Two-electron density-matrix bounds for singlet p-xylylene (C₈H₈), (12e, 12o)

The model geometry, chosen for the singlet, is planar D2h, with these bond lengths in Å: C1–C2, C5–C6 1.35; C2–C3, C2–C8, C4–C5, C5–C7 1.45; C3–C4, C7–C8 1.34; C1–H1, C1–H2, C6–H5, C6–H6 1.08; C3–H3, C4–H4, C7–H7, C8–H8 1.08. Angles: C4–C3–C2 122°, H3–C3–C2 117°, H1–C1–C2 122°. H is the Coulomb Hamiltonian of 12 electrons in the 12 natural orbitals of a ¹Ag CASSCF/6-31G solution, with 22 inner orbitals (7 ag, 4 b₃g, 6 b₁u, 5 b₂u) kept full. This finite model is defined by its integrals in double precision, and its lower bounds say nothing about the continuum.

Orbitals (D2h labels; main atomic weights):
1 (ag): σ(C1–C2, C5–C6); C1/C6 2p 38%, C2/C5 2p 35%
2 (b₁u): σ(C1–C2, C5–C6); C2/C5 2p 38%, C1/C6 2p 38%
3 (b₃u): π(C–C); C3/C4/C7/C8 2p 54%, C2/C5 2p 34%
4 (b₂g): π(C1–C2, C5–C6); C2/C5 2p 51%, C1/C6 2p 39%
5 (b₁g): π(C3–C4, C7–C8); C3/C4/C7/C8 2p 100%
6 (b₃u): nonbonding π; C1/C6 2p 51%, C3/C4/C7/C8 2p 36%
7 (b₂g): mixed π; C1/C6 2p 50%, C3/C4/C7/C8 2p 38%
8 (au): π*(C3–C4, C7–C8); C3/C4/C7/C8 2p 100%
9 (b₃u): π*(C1–C2, C5–C6); C2/C5 2p 53%, C1/C6 2p 36%
10 (b₂g): π*(C–C); C3/C4/C7/C8 2p 53%, C2/C5 2p 36%
11 (b₁u): σ*(C1–C2, C5–C6); C1/C2/C5/C6 2p 53%, C1/C6 2s 23%
12 (ag): σ*(C1–C2, C5–C6); C1/C6 2p 27%, C2/C5 2p 25%, C2/C5 2s 24%

The determinant Φ with occupations |222222000000⟩ lies at −307.4344 hartree. E is H's lowest singlet eigenvalue, in millihartree (mEh) from there, and −E will be called the correlation energy. How closely does each positivity condition bound E, and what does it forbid?

Energy bounds are rounded outwards (lower ones down, upper ones up). The gaps and percentages that follow come from the printed numbers, and are rounded down where marked ≥.

⟨H⟩ is linear in the one- and two-electron density matrices (the moments), so its minimum under conditions that every state obeys is a lower bound, here certified in interval arithmetic. The minimizing moments are called the optimum. With annihilators a, occupations n = a†a and their total N, ⟨B†B⟩ ≥ 0 for any linear combination B of monomials aa (D), a†a† (Q) or a†a (G). For aaa (T1) or a†aa (T2), the three-electron terms cancel in ⟨B†B + BB†⟩ ≥ 0. The moments are spin-invariant, and obey the sum rules ⟨X(N − 12)⟩ = ⟨XS_z⟩ = 0 for X = 1 or a†a. So the 12 electrons form 21 singlet and 45 triplet pairs, as do the 12 holes. The 912 distinct moments fill blocks of these sizes.
operators | Ag | B₁g | B₂g | B₃g | Au | B₁u | B₂u | B₃u
D, Q, spin 0 | 20 | 4 | 12 | 6 | 4 | 14 | 6 | 12
D, Q, spin 1 | 8 | 4 | 12 | 6 | 4 | 14 | 6 | 12
G, spin 0 | 28 | 8 | 24 | 12 | 8 | 28 | 12 | 24
G, spin 1 | 28 | 8 | 24 | 12 | 8 | 28 | 12 | 24
T1, spin 1/2 | 90 | 53 | 95 | 48 | 53 | 90 | 48 | 95
T1, spin 3/2 | 34 | 21 | 31 | 24 | 21 | 34 | 24 | 31
T2, spin 1/2 | 272 | 160 | 288 | 144 | 160 | 272 | 144 | 288
T2, spin 3/2 | 124 | 74 | 126 | 72 | 74 | 124 | 72 | 126

H couples Φ by V = 72 mEh to a function with occupations |222220200000⟩ that lies Δ = 373 above it, so those two alone reach about Δ/2 − √(V² + Δ²/4) = −13. Full CI (29,248 ¹Ag functions) gives a state Ψ with the leading weights |222222000000⟩ 0.807, |222220200000⟩ 0.035, |222121101000⟩ 0.023, |222211110000⟩ 0.019, |222202020000⟩ 0.013, |221212110000⟩ 0.0074 and occupations 1.983, 1.983, 1.949, 1.928, 1.906, 1.837, 0.171, 0.093, 0.070, 0.046, 0.017, 0.017. Ψ proves E ≤ −174.217 and is numerically exact, so a lower bound's gap to that is its own slack. Among cheaper upper bounds, CISD (125 functions) gives −152, CISDT (835 functions) gives −154 and CISDTQ (3,790 functions) gives −172.92.

In the ladder, Pauli caps each spin orbital at one electron. An eigenvalue is the least value of a condition's mean square over B with coefficients of norm 1, and the last column has those below −10⁻⁵ of the next two conditions, at each optimum.
conditions | E ≥ | gap | gap over −E | seconds | eigenvalues
D | −14357 | 14182.783 | 8141% | 0.3 | Q −5.0, G −30
D+Pauli | −8655 | 8480.783 | 4868% | 0.3 | Q −1.0, G −10
DQ | −4087 | 3912.783 | 2246% | 0.3 | G −5.0, T1 −0.50
DG | −200.7 | 26.483 | 15% | 0.5 | Q −0.033, T1 −0.034
DQG | −196.3 | 22.083 | 13% | 0.5 | T1 −0.018, T2 −0.030
DQG+T1 | −181.80 | 7.583 | 4.4% | 1.6 | T2 −0.0060
DQG+T2 | −175.072 | 0.855 | 0.49% | 12 | –
DQG+T1+T2 | −175.072 | 0.855 | 0.49% | 14 | –

D alone lets orbital 2 [σ(C1–C2, C5–C6)] hold 6.00 electrons, and Pauli closes 40% of the D gap.

The D+Pauli optimum violates Q, for example on orbitals 1 [σ(C1–C2, C5–C6)] and 4 [π(C1–C2, C5–C6)]. For B = a†₁↑a†₄↑, B†B = (1−n₁↑)(1−n₄↑) = 1 − n₁↑ − n₄↑ + n₁↑n₄↑ has the mean 0.001 in Ψ, but −0.969 in that optimum. In all, Q closes 54% of the D+Pauli gap. Imposing this inequality alone gives E ≥ −8633, or 0.5% of the gain from Q. All of Q on these 2 orbitals gives E ≥ −8626, or 0.6% of that gain.

The DQ optimum violates G, for example on orbitals 5 [π(C3–C4, C7–C8)] and 8 [π*(C3–C4, C7–C8)]. For B = a†₅↑a₈↑, B†B = (1−n₅↑)n₈↑ = n₈↑ − n₅↑n₈↑ has the mean 0.028 in Ψ, but −2.000 in that optimum. In all, G closes 99.4% of the DQ gap. Imposing this inequality alone gains next to nothing. All of G on these 2 orbitals gives E ≥ −4083, or 0.1% of the gain from G.

The DG optimum violates Q, for example on orbitals 2 [σ(C1–C2, C5–C6)], 6 [nonbonding π] and 7 [mixed π]. Take B₁ = a†₇↑a†₇↓, B₂ = a†₆↑a†₆↓ and B₃ = a†₂↑a†₂↓.
rounded mean of | Ψ | DG
B₁†B₁ = (1−n₇↑)(1−n₇↓) = 1 − n₇↑ − n₇↓ + n₇↑n₇↓ | 0.876 | 0.870
B₂†B₂ = (1−n₆↑)(1−n₆↓) = 1 − n₆↑ − n₆↓ + n₆↑n₆↓ | 0.044 | 0.066
B₃†B₃ = (1−n₂↑)(1−n₂↓) = 1 − n₂↑ − n₂↓ + n₂↑n₂↓ | 0.002 | 0.006
B₁†B₂ = a₇↓a₇↑a†₆↑a†₆↓ = a†₆↑a†₆↓a₇↓a₇↑ | −0.181 | −0.247
B₁†B₃ = a₇↓a₇↑a†₂↑a†₂↓ = a†₂↑a†₂↓a₇↓a₇↑ | −0.002 | −0.043
B₂†B₃ = a₆↓a₆↑a†₂↑a†₂↓ = a†₂↑a†₂↓a₆↓a₆↑ | 0.001 | −0.002
For B = B₁ + 3B₂ + 2B₃, the last column gives ⟨B†B⟩ = 0.870 + 9×0.066 + 4×0.006 − 6×0.247 − 4×0.043 − 12×0.002 = −0.190, against 0.198 in Ψ. In all, Q closes 17% of the DG gap. Imposing this 3×3 block alone gains next to nothing. All of Q on these 3 orbitals gains next to nothing.

The DQG optimum violates T1, for example on orbitals 6 [nonbonding π], 7 [mixed π] and 9 [π*(C1–C2, C5–C6)]. Take B₁ = a₉↓a₉↑a₆↑ and B₂ = a₇↓a₇↑a₆↑ (braces are anticommutators).
rounded mean of | Ψ | DQG
{B₁†, B₁} = n₆↑n₉↑n₉↓ + (1−n₆↑)(1−n₉↑)(1−n₉↓) = 1 − n₆↑ − n₉↑ − n₉↓ + n₆↑n₉↑ + n₆↑n₉↓ + n₉↑n₉↓ | 0.067 | 0.090
{B₂†, B₂} = n₆↑n₇↑n₇↓ + (1−n₆↑)(1−n₇↑)(1−n₇↓) | 0.020 | −0.001
{B₁†, B₂} = [n₆↑ + (1−n₆↑)]a†₉↑a†₉↓a₇↓a₇↑ = a†₉↑a†₉↓a₇↓a₇↑ | 0.014 | 0.017
The last column's −0.001 for B₂ is already impossible, and the cross term makes it worse. For B = B₁ − 4B₂, ⟨B†B + BB†⟩ = 0.090 − 16×0.001 − 8×0.017 = −0.062, against 0.275 in Ψ. In all, T1 closes 66% of the DQG gap. Imposing this 2×2 block alone gains next to nothing. All of T1 on these 3 orbitals gains next to nothing.

The DQG optimum violates T2, for example on orbitals 3 [π(C–C)], 4 [π(C1–C2, C5–C6)], 6 [nonbonding π] and 7 [mixed π]. Take B₁ = a†₄↓a₇↑a₃↑, B₂ = a†₃↓a₇↑a₄↑ and B₃ = a†₄↓a₇↑a₆↑.
rounded mean of | Ψ | DQG
{B₁†, B₁} = n₃↑(1−n₄↓)n₇↑ + (1−n₃↑)n₄↓(1−n₇↑) = n₄↓ − n₃↑n₄↓ + n₃↑n₇↑ − n₄↓n₇↑ | 0.0221 | 0.0141
{B₂†, B₂} = (1−n₃↓)n₄↑n₇↑ + n₃↓(1−n₄↑)(1−n₇↑) | 0.0199 | 0.0107
{B₃†, B₃} = (1−n₄↓)n₆↑n₇↑ + n₄↓(1−n₆↑)(1−n₇↑) | 0.0254 | 0.0061
{B₁†, B₂} = −[n₇↑ + (1−n₇↑)]a†₃↑a†₃↓a₄↓a₄↑ = −a†₃↑a†₃↓a₄↓a₄↑ | −0.0049 | −0.0110
{B₁†, B₃} = [(1−n₄↓)n₇↑ − n₄↓(1−n₇↑)]a†₃↑a₆↑ = −(n₄↓ − n₇↑)a†₃↑a₆↑ | −0.0074 | −0.0103
{B₂†, B₃} = [n₇↑ + (1−n₇↑)]a†₄↑a†₄↓a₆↑a₃↓ = a†₄↑a†₄↓a₆↑a₃↓ | −0.0049 | −0.0009
For B = B₁ + B₂ + B₃, the last column gives ⟨B†B + BB†⟩ = 0.0141 + 0.0107 + 0.0061 − 2×0.0110 − 2×0.0103 − 2×0.0009 = −0.0135, against 0.0330 in Ψ. In all, T2 closes 96% of the DQG gap. Imposing this 3×3 block alone gains next to nothing. All of T2 on these 4 orbitals gives E ≥ −196.1, or 0.9% of the gain from T2.

T2 closes 89% of the DQG+T1 gap. Its eigenvalue −0.0060 at that optimum belongs to B = 0.27 a†₈↑a₁₀↑a₅↑ + 0.27 a†₈↓a₁₀↓a₅↑ − 0.25 a†₃↓a₅↓a₅↑ − 0.25 a†₇↑a₈↑a₅↑ − 0.20 a†₉↓a₁₀↓a₄↑ + …

The optima's moments, here and above, are uncertified. In this selection, n with no arrow counts both spins, and S is an orbital's spin.
rounded mean of | Ψ | DQG+T1+T2 | DQG+T1 | DQG | DQ
n₁, n₂ | 1.983 | 1.983 | 1.980 | 1.981 | 1.000
n₃ | 1.949 | 1.948 | 1.949 | 1.942 | 1.000
n₄ | 1.928 | 1.927 | 1.922 | 1.916 | 1.000
n₅ | 1.906 | 1.905 | 1.901 | 1.896 | 1.000
n₆ | 1.837 | 1.834 | 1.820 | 1.790 | 1.000
n₇ | 0.171 | 0.175 | 0.191 | 0.221 | 1.000
n₈ | 0.093 | 0.095 | 0.101 | 0.103 | 1.000
n₉ | 0.070 | 0.071 | 0.075 | 0.081 | 1.000
n₁₀ | 0.046 | 0.046 | 0.044 | 0.052 | 1.000
n₁₁ | 0.017 | 0.018 | 0.018 | 0.019 | 1.000
n₁₂ | 0.017 | 0.018 | 0.017 | 0.019 | 1.000
a†₇↑a†₇↓a₆↓a₆↑ | −0.181 | −0.185 | −0.200 | −0.255 | 0.000
a†₈↑a†₈↓a₅↓a₅↑ | −0.121 | −0.122 | −0.120 | −0.139 | 0.000
a†₉↑a†₉↓a₄↓a₄↑ | −0.074 | −0.074 | −0.066 | −0.079 | 0.000
S₇·S₈ | −0.021 | −0.021 | −0.016 | −0.014 | 0.000
S₅·S₆ | −0.019 | −0.019 | −0.015 | −0.010 | 0.000

So −175.072 ≤ E ≤ −174.217. CISD provably holds at least 152/196.3 ≥ 77.4% of the correlation energy by DQG, and 152/175.072 ≥ 86.8% by DQG+T1+T2.